Three bosons on a ring with two barriers

Three bosons (ħ = m = 1) move in the continuum on a ring of circumference 10, with −5 ≤ x ≤ 5, in the potential v(x) = 0.2χ[−2.75, −2.25] + 2χ[2, 3], where χ is 1 on its interval and 0 elsewhere. They have the softened dipolar repulsion w(r) = 0.5/(r² + 0.5625)^(3/2) along the chord r = (10/π)|sin(πΔx/10)|. E is the lowest level without flux. What does a flux Φ of half a quantum do?

Bounds, including those on w and one-particle levels, are rounded outwards (lower ones down, upper ones up). Tabulated gaps come from the printed numbers.

The lowest one-particle levels are:
Φ | orbital | free wavenumber | energy to first order in v | certified at least
0 | 1 | 0 | 0 + 0.210 | 0.064
0 | 2, 3 | ±(1/5)π | 0.197 + 0.210 ± 0.197 | 0.207, 0.431
0 | 4, 5 | ±(2/5)π | 0.790 + 0.210 ± 0.161 | 0.827, 1.144
½ | 1, 2 | ±(1/10)π | 0.049 + 0.210 ± 0.187 | 0.070, 0.184
Dropping w gives E ≥ 3 × 0.064 = 0.192, and w ≥ w(10/π) ≥ 0.014 for each of three pairs raises that to 0.234.

A preliminary trial state gives E ≤ 0.64. Bazley's inequality w ≥ P[P(w + c)⁻¹P]⁻¹P − c holds for any projection P and shift c > 0. If P keeps the orbital products with energy under the cutoff 0.64 + 3c, all others stay at or above 0.64, and a finite matrix gives the bound. Projected singly, the pairs in the orbitals (1,1,1), even or odd under exchange, would trade means for harmonic means:
pair | number | ⟨w⟩ | 1/⟨1/(w + 0.05)⟩ − 0.05
(1,1) even | 3 | 0.238 | 0.069
First order is about 0.192 + 3 × 0.238 ≈ 0.906. The cutoff 0.79 keeps six states and gives 0.453. The best trial state's main configurations in the first eight orbitals have these uncertified weights.
orbitals | energy | in that matrix's lowest state | in the best trial state
(1,1,1) | 3 × 0.064 = 0.192 | 0.8905 | 0.7026
(1,2,2) | 0.064 + 2 × 0.207 = 0.478 | 0.0730 | 0.1476
(1,1,3) | 2 × 0.064 + 0.431 = 0.559 | 0.0365 | 0.0998
(1,3,3) | 0.064 + 2 × 0.431 = 0.926 | left out | 0.0136
(2,3,4) | 0.207 + 0.431 + 0.827 = 1.465 | left out | 0.0087
(2,2,5) | 2 × 0.207 + 1.144 = 1.558 | left out | 0.0061
(1,4,4) | 0.064 + 2 × 0.827 = 1.718 | left out | 0.0050
all others | – | under 0.0005 | 0.0166

Rayleigh–Ritz gives upper bounds, and gaps are relative to w's effect, 0.442.
c | cutoff | states | lower | upper | gap | time
0.05 | 0.79 | 6 | 0.45 | 0.71 | 59% | 30 ms
0.3 | 1.54 | 17 | 0.577 | 0.669 | 21% | 30 ms
1 | 3.64 | 61 | 0.623 | 0.638 | 3.4% | 30 ms
2 | 6.64 | 155 | 0.6312 | 0.6345 | 0.75% | 40 ms
5 | 15.64 | 555 | 0.63340 | 0.63358 | 0.041% | 0.14 s
10 | 30.64 | 1484 | 0.633509 | 0.633543 | 0.0077% | 1.3 s
So 0.633509 ≤ E ≤ 0.633543. Even without w, the enclosures of the orbital energies would leave a gap of 1.1×10⁻⁵. The trial state has ⟨Σw⟩ ≈ 0.301 and largest natural occupations 2.546, 0.326, 0.098, 0.020.

The same method encloses the other state.
state | bound without w | main orbitals and weight | lower | upper | minus E
lowest level at Φ = ½ | 0.210 | (1,1,1), 64% | 0.669990 | 0.670015 | [0.036447, 0.036506]
The flux raises the ground state by between 0.036447 and 0.036506.

Other repulsions give:
w | ground state at Φ = 0 | at Φ = ½ | shift
0.05/(r² + 0.5625)^(3/2) | [0.25853, 0.25856] | [0.28179, 0.28181] | [0.02323, 0.02328]
0.125/(r² + 0.5625)^(3/2) | [0.34315, 0.34321] | [0.37054, 0.37060] | [0.02733, 0.02745]
0.25/(r² + 0.5625)^(3/2) | [0.45817, 0.45828] | [0.49011, 0.49023] | [0.03183, 0.03206]
0.75/(r² + 0.5625)^(3/2) | [0.76640, 0.76659] | [0.80437, 0.80457] | [0.03778, 0.03817]